The one-dimensional exponential model of [H–H–He–H–H]²⁺

Four electrons on a continuous line repel by w(r) = exp(−r/2), in atomic units. Fixed nuclei of charges 1, 1, 2, 1 and 1 at x = −6, −3, −1, 2 and 6 attract each with v(x) = −exp(−|x + 6|/2) − exp(−|x + 3|/2) − 2 exp(−|x + 1|/2) − exp(−|x − 2|/2) − exp(−|x − 6|/2). E is the lowest singlet, and E′ the lowest triplet. Nuclear repulsion is not included.

Bounds, including those on v, orbital energies and Onsager's cost, are rounded outwards (lower ones down, upper ones up). Gaps and the percentage recovered come from the printed numbers.

Cutting the line at ±13 with Neumann conditions can only lower E, and v ≥ −0.043 outside. With one, two, three or four electrons out there, their repulsion dropped and the rest bounded as below, the energy is at least −4.524 − 0.043 = −4.567, −3.583 − 2 × 0.043 = −3.669, −2.086 − 3 × 0.043 = −2.215 or −4 × 0.043 = −0.172. So a lower bound for |x| < 13 holds on the whole line, up to −4.567.

At the nuclei, v(−6) = −1 − exp(−1.5) − 2 exp(−2.5) − exp(−4) − exp(−6) = −1.408, v(−3) = −exp(−1.5) − 1 − 2 exp(−1) − exp(−2.5) − exp(−4.5) = −2.052, v(−1) = −exp(−2.5) − exp(−1) − 2 − exp(−1.5) − exp(−3.5) = −2.703, v(2) = −exp(−4) − exp(−2.5) − 2 exp(−1.5) − 1 − exp(−2) = −1.682 and v(6) = −exp(−6) − exp(−4.5) − 2 exp(−3.5) − exp(−2) − 1 = −1.209. Inside the cuts, orbitals 1 to 5 have energies of at least −2.086, −1.548, −1.277, −1.035, −0.865. Dropping w gives E ≥ −2 × 2.086 − 2 × 1.548 = −7.268.

Onsager: w is positive definite, so the four electrons with countercharges 0.4, 0.8, 1.2, 0.7 and 0.3 at −6, −3, −1, 2 and 6 have energy ≥ 0, self-terms included. In place of their repulsion, v becomes −0.6 exp(−|x + 6|/2) − 0.2 exp(−|x + 3|/2) − 0.8 exp(−|x + 1|/2) − 0.3 exp(−|x − 2|/2) − 0.7 exp(−|x − 6|/2), at a cost of ½(4 + 0.4² + 0.8² + 1.2² + 0.7² + 0.3²)w(0) + 0.96w(2) + 1.16w(3) + 0.21w(4) + 1.04w(5) + 0.36w(7) + 0.28w(8) + 0.24w(9) + 0.12w(12) ≤ 4.155. The new levels inside the cuts give E ≥ −2 × 0.695 − 2 × 0.499 − 4.155 = −6.543, recovering 36% of w's effect (about 1.99).

A preliminary trial state gives E ≤ −5.27. Bazley's inequality w ≥ P[P(w + c)⁻¹P]⁻¹P − c holds for any projection P and shift c > 0. If P keeps the orbital products with energy under the cutoff −5.27 + 6c, all others stay at or above −5.27, and a finite matrix gives the bound. Projected singly, the pairs in the orbitals (1,1,2,2), even or odd under exchange, would trade means for harmonic means:
pair | number | ⟨w⟩ | 1/⟨1/(w + 0.02)⟩ − 0.02
(1,1) even | 1 | 0.636 | 0.540
(1,2) odd | 3 | 0.440 − 0.098 ≈ 0.342 | 0.263
(1,2) even | 1 | 0.440 + 0.098 ≈ 0.538 | 0.403
(2,2) even | 1 | 0.422 | 0.224
First order is about −7.268 + 0.636 + 3 × 0.342 + 0.538 + 0.422 ≈ −4.646. The cutoff −5.15 keeps 78 singlets and gives −5.315. The best trial state's main configurations in the first eight orbitals have these uncertified weights.
orbitals | energy | in that matrix's lowest state | in the best trial state
(1,1,2,4) | −2 × 2.086 − 1.548 − 1.035 = −6.755 | 0.2671 | 0.2733
(1,1,2,2) | −2 × 2.086 − 2 × 1.548 = −7.268 | 0.1020 | 0.1092
(1,1,3,3) | −2 × 2.086 − 2 × 1.277 = −6.726 | 0.1134 | 0.1067
(1,1,4,4) | −2 × 2.086 − 2 × 1.035 = −6.242 | 0.1026 | 0.0997
(1,1,2,5) | −2 × 2.086 − 1.548 − 0.865 = −6.585 | 0.0951 | 0.0926
(1,1,3,5) | −2 × 2.086 − 1.277 − 0.865 = −6.314 | 0.0928 | 0.0831
(1,1,4,5) | −2 × 2.086 − 1.035 − 0.865 = −6.072 | 0.0592 | 0.0557
all others | – | 0.1678 | 0.1797

Rayleigh–Ritz with walls at ±13 gives upper bounds, and gaps are relative to w's effect, 1.99.
c | cutoff | Neumann states | lower | upper | gap | time
0.02 | −5.15 | 78 | −5.315 | −5.271 | 2.2% | 60 ms
0.15 | −4.37 | 243 | −5.291 | −5.277 | 0.70% | 0.11 s
0.3 | −3.47 | 680 | −5.2849 | −5.2796 | 0.27% | 0.33 s
At the fixed cutoff −4.37, c = 0.0075 gives −5.297, c = 0.075 gives −5.293, c = 0.15 gives −5.291 and c = 0.165 gives only the omitted states' −4.37 − 6 × 0.165 = −5.36. Altogether −5.2849 ≤ E ≤ −5.2796.

The same method encloses the other state.
state | bound without w (inside the cuts) | main orbitals and weight | lower | upper | minus E
lowest triplet | −6.997 | (1,1,2,5), 27% | −5.2771 | −5.2717 | [0.0025, 0.0132]

Moving the five nuclei gives:
spacings | nuclear repulsion | that plus E | E′ − E (≥ 0 by Lieb–Mattis)
2, 1, 2, 3 | 3.5236 | [−3.2516, −3.2447] | [0.0585, 0.0727]
2.5, 1.5, 2.5, 3.5 | 2.5526 | [−3.3802, −3.3744] | [0.0186, 0.0304]
3, 2, 3, 4 | 1.87904 | [−3.4059, −3.4005] | [0.0025, 0.0132]
3.5, 2.5, 3.5, 4.5 | 1.4005 | [−3.3890, −3.3804] | [0, 0.0110]
4.5, 3.5, 4.5, 5.5 | 0.7993 | [−3.311, −3.297] | [0, 0.014]
So along this path the total has a local minimum between (2.5, 1.5, 2.5, 3.5) and (3.5, 2.5, 3.5, 4.5).